The 6fδ level of NaH¹¹⁺ at R = 1 bohr

An electron in ℝ³ has H = −½Δ − 11/r_A − 1/r_B in atomic units, with A and B fixed 1 apart. In ξ = r_A+r_B and η = r_B−r_A, 6fδ has axial angular momentum m = 2, 2 nodes in ξ and one node in η. We enclose the 6fδ eigenvalue E.

Bounds are rounded outwards (lower ones down, upper ones up). Gaps and percentages come from the printed numbers, unless stated otherwise.

At R = 0 the level is the 6f state of charge 12, at −2. 5dδ and 6fδ never cross, so at large R they end at −121/50 (n = 5 on A) and −121/72 (n = 6 on A), 6fδ with parabolic numbers n₁ = 2, n₂ = 1. The united-atom series −2 estimates −2.000, without proof.

With E = −2p², 2r_Ar_B(H−E) splits into
X = −∂(ξ²−1)∂ + 4/(ξ²−1) + p²(ξ²−1) − 12ξ on ξ > 1 and Y = −∂(1−η²)∂ + 4/(1−η²) + p²(1−η²) − 10η on |η| < 1.
Let α be X's third eigenvalue, and β Y's second. Both grow with p, and they cancel at the p of 6fδ. So any p and λ with α ≥ λ ≥ −β prove E ≥ −2p², and the reverse inequalities prove the reverse.

For a lower bound take p = 1.1 and λ = −10, and put ν = 12/2p = 60/11 and x = 2.2(ξ−1). Expand in Laguerre functions, f = x e^(−x/2) Σ cₖLₖ⁽²⁾(x), whose squared norms go as the binomials C(k+2,2). X is the diagonal 4.4(k+3/2) − ν(ν−1) − 12, plus D†D with D = x d/dx + x/2 − 49/11, minus 4.4/(x+4.4). D†D is a sum of squares that link neighbouring k. The last term is −1 plus more squares, since f²x/(x+4.4) is the minimum of (f−d)² + xd²/4.4 over a second series d with coefficients dₖ. Dropping the squares that reach k ≥ 5 can only lower X + 10. It leaves a diagonal tail ≥ 1.30 and this form, exact in the proof and rounded here:
−20.70c₀² − 48.89c₁² − 71.39c₂² − 74.98c₃² − 46.46c₄² + (3.455c₀ + 3c₁)² + 3(2.455c₁ + 4c₂)² + 6(1.455c₂ + 5c₃)² + 10(0.4545c₃ + 6c₄)² + (c₀ − d₀)² + 3(c₁ − d₁)² + 6(c₂ − d₂)² + 10(c₃ − d₃)² + 15(c₄ − d₄)² + 0.6818(d₀ − d₁)² + 2.727(d₁ − d₂)² + 6.818(d₂ − d₃)² + 13.64(d₃ − d₄)².
Gaussian elimination, here and below on the exact form, gives the pivots 1.68 (d₀), −8.36 (c₀), 6.15 (d₁), −7.96 (c₁), 14.6 (d₂), 94.8 (c₂), 27.0 (d₃), 64.9 (c₃), 21.5 (d₄), 309 (c₄). Each negative one counts an eigenvalue under λ, and with 2 negative pivots, α ≥ −10.

On series Σ (2l+1)uₗPₗ⁽²⁾(η) of associated Legendre functions, Y − 10 has the form Σ C(l+2,4)[(2l+1)(l²+l−20)uₗ² + 10(l+3)(uₗ−uₗ₊₁)² + 1.21(l+3)(l+4)(uₗ−uₗ₊₂)²/(2l+3)]. Dropping the squares that reach l ≥ 7 leaves a tail ≥ 36 and this symmetric 5×5 band matrix:
l | diagonal | to l+1 | to l+2 | pivot
2 | −14.81 | −50 | −5.186 | −14.8
3 | 98.23 | −300 | −28.23 | 267
4 | 1448 | −1050 | −92.4 | 1150
5 | 7728 | −2800 | – | 6712
6 | 22912 | – | – | 21663
With one negative pivot, β ≥ 10 and E ≥ −2(1.1)² ≥ −2.42.

For an upper bound keep every square, but set the coefficients with k ≥ 5 or l ≥ 7 to zero, which can only raise α and β. At p = 0.995, λ = −12.5 and ν = 1200/199, X + 12.5 gives
−24.86c₀² − 62.65c₁² − 101.4c₂² − 129.2c₃² − 134.1c₄² + (4.030c₀ + 3c₁)² + 3(3.030c₁ + 4c₂)² + 6(2.030c₂ + 5c₃)² + 10(1.030c₃ + 6c₄)² + 15(0.03015c₄)² + (c₀ − d₀)² + 3(c₁ − d₁)² + 6(c₂ − d₂)² + 10(c₃ − d₃)² + 15(c₄ − d₄)² + 0.7538(d₀ − d₁)² + 3.015(d₁ − d₂)² + 7.538(d₂ − d₃)² + 15.08(d₃ − d₄)² + 26.38d₄²,
with pivots 1.75 (d₀), −8.19 (c₀), 6.47 (d₁), −7.30 (c₁), 15.5 (d₂), 145 (c₂), 28.6 (d₃), 14.1 (c₃), 47.5 (d₄), −30.6 (c₄), so α < −12.5. Y − 12.5 gives Σ C(l+2,4)[(2l+1)(l²+l−22.5)uₗ² + 10(l+3)(uₗ−uₗ₊₁)² + 0.990025(l+3)(l+4)(uₗ−uₗ₊₂)²/(2l+3)]:
l | diagonal | to l+1 | to l+2 | pivot
2 | −28.26 | −50 | −4.243 | −28.3
3 | 5.601 | −300 | −23.10 | 94.1
4 | 1092 | −1050 | −75.60 | 184
5 | 6953 | −2800 | – | 91.4
6 | 27336 | – | – | −89128
With 2 negative pivots, β < 12.5 and E < −1.98.

Keeping N Laguerre and L Legendre terms, and tuning p, gives these bounds on E. The spreads are the distances between the two bounds on α, and on β, at the true p.
N | L | α spread | β spread | lower | upper | gap/(−E) | time
0 | 0 | – | – | −4.89 | none | – | 10 ms
4 | 3 | 9 | 3 | −2.63 | −1.91 | 36% | 10 ms
5 | 5 | 5 | 0.01 | −2.21 | −1.98 | 12% | 10 ms
6 | 5 | 0.9 | 0.01 | −2.022 | −1.985 | 1.9% | 10 ms
8 | 5 | 5×10⁻⁹ | 0.01 | −1.9868 | −1.9855 | 0.065% | 10 ms
8 | 7 | 5×10⁻⁹ | 6×10⁻⁶ | −1.98558391 | −1.98558342 | 2.5×10⁻⁵% | 8 ms
8 | 9 | 5×10⁻⁹ | 5×10⁻¹⁰ | −1.98558343260 | −1.98558343214 | 2.3×10⁻⁸% | 8 ms
The first row, with no squares, solves 14p + 6/p − 36/p² = 11. With long cuts but one whole group of squares omitted, the bound is −3.17 without D†D (60% too low), −3.05 without 10(1−η) (54% too low), −2.047 without p²(1−η²) (3.1% too low) and −2.025 without the differences of the dₖ (2.0% too low). The estimate −2.000 was 0.73% too low.

Uncertified, the eigenfunctions of X and Y for 6fδ have ⟨ξ⟩ = 4.049, ⟨ξ²⟩ = 25.35, ⟨η⟩ = 0.072 and ⟨η²⟩ = 0.270. So ⟨1/r_A⟩ = 2(4.049 + 0.072)/(25.35 − 0.270) = 0.329, ⟨1/r_B⟩ = 2(4.049 − 0.072)/(25.35 − 0.270) = 0.317. Their unrounded values give ⟨−½Δ⟩ = 1.95 and, by the virial theorem, dE/dR = 0.039.

Changing B's charge at R = 1, cuts that reach a gap of 0.01% before rounding give:
Z_B | p | N | L | E
0 | 0.92 | 7 | 6 | [−1.6806, −1.6805]
0.25 | 0.94 | 7 | 6 | [−1.7546, −1.7545]
0.5 | 0.96 | 7 | 6 | [−1.8301, −1.8300]
0.75 | 0.98 | 7 | 6 | [−1.9071, −1.9070]
1 | 1.0 | 7 | 6 | [−1.9857, −1.9855]
1.25 | 1.0 | 7 | 6 | [−2.0657, −2.0656]
1.5 | 1.0 | 7 | 6 | [−2.1472, −2.1471]